Building a superpotential for a potential that changes its power in four dimensions, one function at a time

In the continuum in four dimensions, H = −∇² + V(r) (ħ = 1, mass ½), with V(r) = 4r√(1 + r). Bound the lowest level E with ℓ = 0 and with ℓ = 2 by factorizing H. Errors are relative to the kinetic energy.

Bounds are rounded outwards (lower ones down, upper ones up). Errors come from the printed numbers, unless stated otherwise.

For ℓ = 0 and any φ(r), let A = d/dr − 3/(2r) + φ. On reduced radial functions H = A†A + L, where L = V + φ′ + 3φ/r − φ², so E ≥ inf L (Barta), as A†A ≥ 0. If the solution of Au = 0 has a finite norm and energy, it gives the upper bound ⟨L⟩. Maximizing inf L is a convex problem. Of 32 candidate terms, each step adds the one that does best and can be rounded and proved in interval arithmetic, with near ties going to the shorter formula. A few of the others, picked by rank, are compared with it, using unrounded and uncertified optima. The tables give each step's bounds, L at a few radii, and the time to round and prove the lower bound. Errors are measured from the middle of the node count's interval.

1. Alone, r/(4 + r²) leaves an error of 13%. Using r/√(4 + r²) instead would make it about the same, and using r e^(−0.5r) instead would make it 1.4 times as large. With φ = 9r/(4 + r²), L = 4r√(1 + r) + 36/(4 + r²) − 99r²/(4 + r²)² ≥ 8.87, tightest at r ≈ 1.1. Here u = r^(3/2) (4 + r²)^(−9/2).
2. Adding r e^(−0.25r²) removes 57% of the error. That gain would be 35% as large with r/√(4 + r²), 2.9% with √(1 + r) and 2.5% with r e^(−5r). With φ = 24r/(4 + r²) − 3.71r e^(−0.25r²), L = 4r√(1 + r) + 96/(4 + r²) − 624r²/(4 + r²)² − 14.84e^(−0.25r²) + 1.855r²e^(−0.25r²) + 178.08r²e^(−0.25r²)/(4 + r²) − 13.7641r²e^(−0.5r²) ≥ 9.14, tightest at r ≈ 0 and 1.1. Here u = r^(3/2) (4 + r²)⁻¹² exp(−7.42e^(−0.25r²)).
3. Adding 1/r removes 25% of the error. That gain would be 102% as large with r e^(−25r²) (a longer formula, which leaves nearly the same error), 96% with a constant and 74% with r/√(0.04 + r²). With φ = 24.6r/(4 + r²) − 3.97r e^(−0.25r²) + 0.0008/r, L = 0.00159936/r² + 4r√(1 + r) + 98.36064/(4 + r²) − 654.36r²/(4 + r²)² − 15.873648e^(−0.25r²) + 1.985r²e^(−0.25r²) + 195.324r²e^(−0.25r²)/(4 + r²) − 15.7609r²e^(−0.5r²) ≥ 9.19, tightest at r ≈ 0.94.
4. Adding r/√(4 + r²) removes 90% of the error. That gain would be 96% as large with r e^(−r²). With φ = 7r/(4 + r²) − 1.66r e^(−0.25r²) + 0.025/r + 3.866r/√(4 + r²), φ′ = −7(2 + r)(r − 2)/(4 + r²)² + 0.83(r² − 2)e^(−0.25r²) − 0.025/r² + 15.464/(4 + r²)^(3/2) and L ≥ 9.326, tightest at r ≈ 0.45 and 1.1.
5. Adding r/(0.25 + r²) removes 91% of the error. That gain would be 99% as large with r e^(−2r). With φ = 3r/(4 + r²) − 1.17r e^(−0.25r²) + 0.0014/r + 4.72627r/√(4 + r²) + 0.06723r/(0.25 + r²), φ′ = 3/(4 + r²) − 6r²/(4 + r²)² + 0.585(r² − 2)e^(−0.25r²) − 0.0014/r² + 18.90508/(4 + r²)^(3/2) − 0.26892(1 + 2r)(2r − 1)/(1 + 4r²)² and L ≥ 9.3405, tightest at r ≈ 0.59, 1.1 and 1.7.

A validated node count gives 9.3419344 < E < 9.3419345, with a kinetic energy near 3.61.
step | lower | error | upper | error | L(0.2) | L(0.6) | L(0.95) | L(1.4) | L(2) | time
1 | 8.87 | 13% | 9.50 | 4.4% | 9.54 | 9.42 | 8.93 | 9.25 | 12.17 | 20 ms
2 | 9.14 | 5.6% | 9.3447 | 0.077% | 9.70 | 9.58 | 9.20 | 9.24 | 9.43 | 40 ms
3 | 9.19 | 4.2% | 9.3441 | 0.060% | 9.32 | 9.35 | 9.20 | 9.49 | 9.73 | 70 ms
4 | 9.326 | 0.44% | 9.34210 | 0.0046% | 9.878 | 9.336 | 9.330 | 9.340 | 9.332 | 0.1 s
5 | 9.3405 | 0.040% | 9.341949 | 0.00040% | 9.3434 | 9.3405 | 9.3407 | 9.3418 | 9.3529 | 0.2 s

Refitting without one term multiplies the final unrounded error by 6.4 (r/(4 + r²)), 17 (r e^(−0.25r²)), 12 (1/r), 60 (r/√(4 + r²)) and 11 (r/(0.25 + r²)). At step 5 the dual optimum (uncertified), the lowest-energy distribution that these terms can't rule out, puts probabilities 0.0126, 0.3028, 0.5598 and 0.1248 at r ≈ 0.185, 0.558, 1.07 and 1.74. Its ⟨r⟩ ≈ 0.987 and ⟨V⟩ ≈ 5.74 compare with the true 0.986 and 5.73.

For ℓ = 2, L = V + φ′ + 7φ/r − φ².

1. Alone, r e^(−0.2r) leaves an error of 4.0%. Using r/√(4 + r²) instead would make it 1.4 times as large, and using √r instead would make it 2.3 times as large. With φ = 2.2r e^(−0.2r), L = 4r√(1 + r) + 17.6e^(−0.2r) − 0.44r e^(−0.2r) − 4.84r²e^(−0.4r) ≥ 16.05, tightest at r ≈ 1.6.
2. Adding r e^(−0.25r²) removes 93% of the error. That gain would be 92% as large with r/(4 + r²). With φ = 2.6r e^(−0.2r) − 0.507r e^(−0.25r²), L = 4r√(1 + r) + 20.8e^(−0.2r) − 0.52r e^(−0.2r) − 6.76r²e^(−0.4r) − 4.056e^(−0.25r²) + 0.2535r²e^(−0.25r²) + 2.6364r²e^(−0.05r(4 + 5r)) − 0.257049r²e^(−0.5r²) ≥ 16.291, tightest at r ≈ 1.1 and 1.9.
3. Adding r/(4 + r²) removes 12% of the error. That gain would be 97% as large with r e^(−0.04r²). With φ = 2.5r e^(−0.2r) − 0.64r e^(−0.25r²) + 0.94r/(4 + r²), φ′ = 0.5(5 − r)e^(−0.2r) + 0.32(r² − 2)e^(−0.25r²) − 0.94(2 + r)(r − 2)/(4 + r²)² and L ≥ 16.293, tightest at r ≈ 1.1 and 1.9.

A validated node count gives 16.3080 < E < 16.3081, with a kinetic energy near 6.45.
step | lower | error | upper | error | L(0.6) | L(1.1) | L(1.5) | L(1.9) | L(3) | time
1 | 16.05 | 4.0% | u ∉ L² | – | 17.04 | 16.34 | 16.06 | 16.24 | 19.81 | 10 ms
2 | 16.291 | 0.26% | u ∉ L² | – | 16.361 | 16.293 | 16.301 | 16.291 | 17.394 | 40 ms
3 | 16.293 | 0.23% | u ∉ L² | – | 16.394 | 16.294 | 16.300 | 16.294 | 17.333 | 70 ms

At step 3 the dual optimum (uncertified), the lowest-energy distribution that these terms can't rule out, puts probabilities 0.54 and 0.46 at r ≈ 1.17 and 1.95. Its ⟨r⟩ ≈ 1.53 and ⟨V⟩ ≈ 9.89 compare with the true 1.52 and 9.86.